An infinite octahedral (1T) layer of BeCl₂, with a cell of 6.1 bohr and model ions

The sheet has two axes of 6.1 bohr at 120°, and each cell holds Be at (0, 0, 0) and Cl at ±(1/3, 2/3, 2.3), given as two fractions of those axes and a height z in bohr. The atoms are clamped model ions, with Z = 2, r_c = 1 for Be, and Z = 7, r_c = 0.74 for Cl. They repel as point charges, and attract an electron by −Z[erf(2r/r_c + 2) + erf(2r/r_c − 2)]/2r. Electrons, N = 16 per cell, move in all of three-dimensional space with kinetic energy p²/2 and repulsion 1/r (atomic units). Bound the ground-state energy per cell, e, in the limit of large periodic supercells. Then do the same for a second geometry (sheet of corner-sharing squares), with N = 16. That sheet has two perpendicular axes of 7.9 bohr, and each cell holds Be at (0, 0, 0) and Cl at (1/2, 0, 0), (0, 1/2, 0), given as two fractions of those axes and a height z in bohr.

Bounds are rounded outwards (lower ones down, upper ones up). Gaps, percentages and bounds on energy differences come from the printed numbers.

From below. Replace the repulsion by erf(r/s)/r with s = 1.3, which is smaller and has a positive Fourier transform. Its energy then lies above its tangent at any reference charge (Onsager). Neutralize each ion by Gaussian clouds ∝ exp(−r²/w²), with the charges Be 2 (w = 2.4); Cl 3.9 (w = 1.6) + 3.1 (w = 1.5). The electrons become independent, and a cloud of charge q adds q erf(r/√(w² + s²))/r to its ion's potential, which makes it short-ranged:

r | 0.4 | 0.8 | 2 | 4
Be | 0.60 | 0.089 | −0.30 | −0.019
Cl | 2.2 | −1.5 | −0.57 | −0.0093

The constants per cell are −N/(s√π) = −6.944 for the electrons' self-energy, −22.258 for the clouds', and 1.281 from the leftover repulsions Σqq′ erfc(d/√(w² + w′² + s²))/d between sites at distance d. They come from these pairs, at unrounded d:

pair | d | number per cell | energy
Be–Cl | 4.206 | 6 | 1.165
Cl–Cl | 5.793 | 3 | 0.035
Be–Be | 6.100 | 3 | 0.035
Cl–Cl | 6.100 | 6 | 0.036
Be–Cl | 7.410 | 6 | 0.010
others | – | – | 0.0004

Neumann walls can only lower the levels, so cut space at a centred slab of thickness 14. Outside it the potential exceeds −0.0017, so nothing there lies below the Fermi level, −0.158. Each screened ion's potential is negative from the walls on, so adding its mirror images lowers the potential inside and makes it periodic. Those bands are certified with 1949 cosine and plane waves, where a Schur complement for the others costs 0.014, and on 81 k-points, where concavity in k costs 0.047. With both allowances they sum to at least −6.200, and the occupied ones, with all but the farthest waves' part of that complement, are:

band | near k = 0 | sampled range | electrons | energy
1 | −0.848 | −0.848 to −0.796 | 2 | −1.637
2 | −0.806 | −0.806 to −0.793 | 2 | −1.591
3 | −0.326 | −0.361 to −0.319 | 2 | −0.677
4 | −0.194 | −0.323 to −0.194 | 2 | −0.587
5 | −0.178 | −0.305 to −0.178 | 2 | −0.495
6 | −0.178 | −0.261 to −0.178 | 2 | −0.438
7 | −0.158 | −0.211 to −0.158 | 2 | −0.378
8 | −0.158 | −0.192 to −0.158 | 2 | −0.350
The energies total −6.153. Concavity, the farthest waves and rounding take off another 0.047.

From above. Take Bloch orbitals that vanish on the walls (1840 waves, periodic parts frozen around each of 25 k-points). Confining the electric field to the slab can only raise its energy (Thomson), which bounds the electrostatics by an Ewald sum over mirror images, whose cores only repel. The freezing damps exchange at separation r by no more than a factor 1 − (r/14)², and what lies beyond is negative and dropped.

trial state | kinetic | ions and Hartree ≤ | exchange ≤ | e ≤ | time
unpolarized | 10.443 | −33.634 | −5.529 | −28.72 | 52 s

The lower bound depends on the clouds as follows, each with its own s. The sums list the three constants in the order above, and gaps are relative to the trial state's exchange energy.

clouds | s | constants + bands | e ≥ | gap to −28.72, over 5.529 | time
points (w = 0) | 2.1 | −4.299 − 27.403 + 0.097 − 6.424 | −38.03 | 168% | 21 s
Be 2 (w = 2.4); Cl 7 (w = 1.6) | 1.3 | −6.944 − 21.808 + 1.334 − 6.719 | −34.14 | 98% | 20 s
Be 2 (w = 2.4); Cl 3.9 (w = 1.6) + 3.1 (w = 1.5) | 1.3 | −6.944 − 22.258 + 1.281 − 6.200 | −34.13 | 98% | 19 s

At fixed clouds, s trades two losses, measured here in the best trial state: the dropped repulsion erfc(r/s)/r, mirror images included, and the energy of the density's fluctuations about its mean.

s | dropped repulsion | fluctuations | constants + bands | e ≥
0.59 | 0.478 | 10.2 | −15.300 − 24.933 + 0.877 − 1.607 | −40.97
0.91 | 1.15 | 5.24 | −9.920 − 23.868 + 1.012 − 2.781 | −35.56
1.3 | 2.34 | 2.82 | −6.944 − 22.258 + 1.281 − 6.200 | −34.13
1.6 | 3.50 | 1.91 | −5.642 − 20.926 + 1.588 − 9.592 | −34.58
2 | 5.31 | 1.22 | −4.514 − 19.168 + 2.183 − 14.565 | −36.07

The walls can also be moved in. The spreads are the electrons' uncertified rms z.

slab | potential outside ≥ | e ≥ (Neumann) | spread | e ≤ (Dirichlet) | spread
10 | −0.16 | −34.38 | 2.53 | −28.38 | 2.38
12 | −0.020 | −34.15 | 2.48 | −28.67 | 2.45
14 | −0.0017 | −34.13 | 2.47 | −28.72 | 2.48

So −34.13 ≤ e ≤ −28.72, a gap of 0.338 per electron. Per cell it is 98% of the trial exchange energy and 19% of the upper bound's size. Narrowing the slab to 10 costs 0.25 below and 0.34 above. At s = 1.3 the two losses make up 43.3% and 52.1% of the gap, and the band sum's allowances 1.1%, which leaves 3.5% for the rest.

The second sheet. With s = 1.3 and the clouds Be 2 (w = 2.6); Cl 7 (w = 1.5), the pair terms include 1.243 from 4 Be–Cl at 3.950, 0.053 from 4 Cl–Cl at 5.586, 0.004 from 2 Be–Be at 7.900 and 0.002 from 8 Be–Cl at 8.832. In a slab of 12, the floor outside is −0.0013 and the bands fill to −0.0752:

band | parity | near k = 0 | sampled range | electrons | energy
1 | even in z | −0.794 | −0.794 to −0.766 | 2 | −1.557
2 | even in z | −0.737 | −0.762 to −0.737 | 2 | −1.506
3 | even in z | −0.302 | −0.384 to −0.302 | 2 | −0.668
4 | even in z | −0.287 | −0.287 to −0.228 | 2 | −0.512
5 | odd in z | −0.221 | −0.221 to −0.178 | 2 | −0.396
6 | even in z | −0.142 | −0.219 to −0.142 | 2 | −0.372
7 | odd in z | −0.140 | −0.172 to −0.140 | 2 | −0.323
8 | even in z | −0.118 | −0.153 to −0.075 | 2 | −0.238
The energies total −5.572. Concavity, the farthest waves and rounding take off another 0.072.

trial state | kinetic | ions and Hartree ≤ | exchange ≤ | e ≤ | time
unpolarized | 10.343 | −33.567 | −5.503 | −28.72 | 19 s

clouds | s | constants + bands | e ≥ | gap to −28.72, over 5.503 | time
points (w = 0) | 2.1 | −4.299 − 27.403 + 0.117 − 6.412 | −38.00 | 169% | 5 s
Be 2 (w = 2.6); Cl 7 (w = 1.5) | 1.3 | −6.944 − 22.802 + 1.302 − 5.644 | −34.09 | 98% | 6 s

s | dropped repulsion | fluctuations | constants + bands | e ≥
0.59 | 0.472 | 10.2 | −15.300 − 25.717 + 0.977 − 1.416 | −41.46
0.91 | 1.13 | 5.26 | −9.920 − 24.549 + 1.088 − 2.467 | −35.85
1.3 | 2.29 | 2.83 | −6.944 − 22.802 + 1.302 − 5.644 | −34.09
1.6 | 3.39 | 1.91 | −5.642 − 21.372 + 1.538 − 9.024 | −34.50
2 | 5.08 | 1.22 | −4.514 − 19.504 + 1.976 − 13.913 | −35.96

slab | potential outside ≥ | e ≥ (Neumann) | spread | e ≤ (Dirichlet) | spread
7 | −0.11 | −34.24 | some at the floor | −28.53 | 1.10
10 | −0.0071 | −34.10 | 1.18 | −28.71 | 1.19
12 | −0.0013 | −34.09 | 1.17 | −28.72 | 1.21

So −34.09 ≤ e ≤ −28.72, a gap of 0.336 per electron. Per formula unit, the second energy minus the first lies between −5.37 and 5.41, and the upper bounds agree to these digits.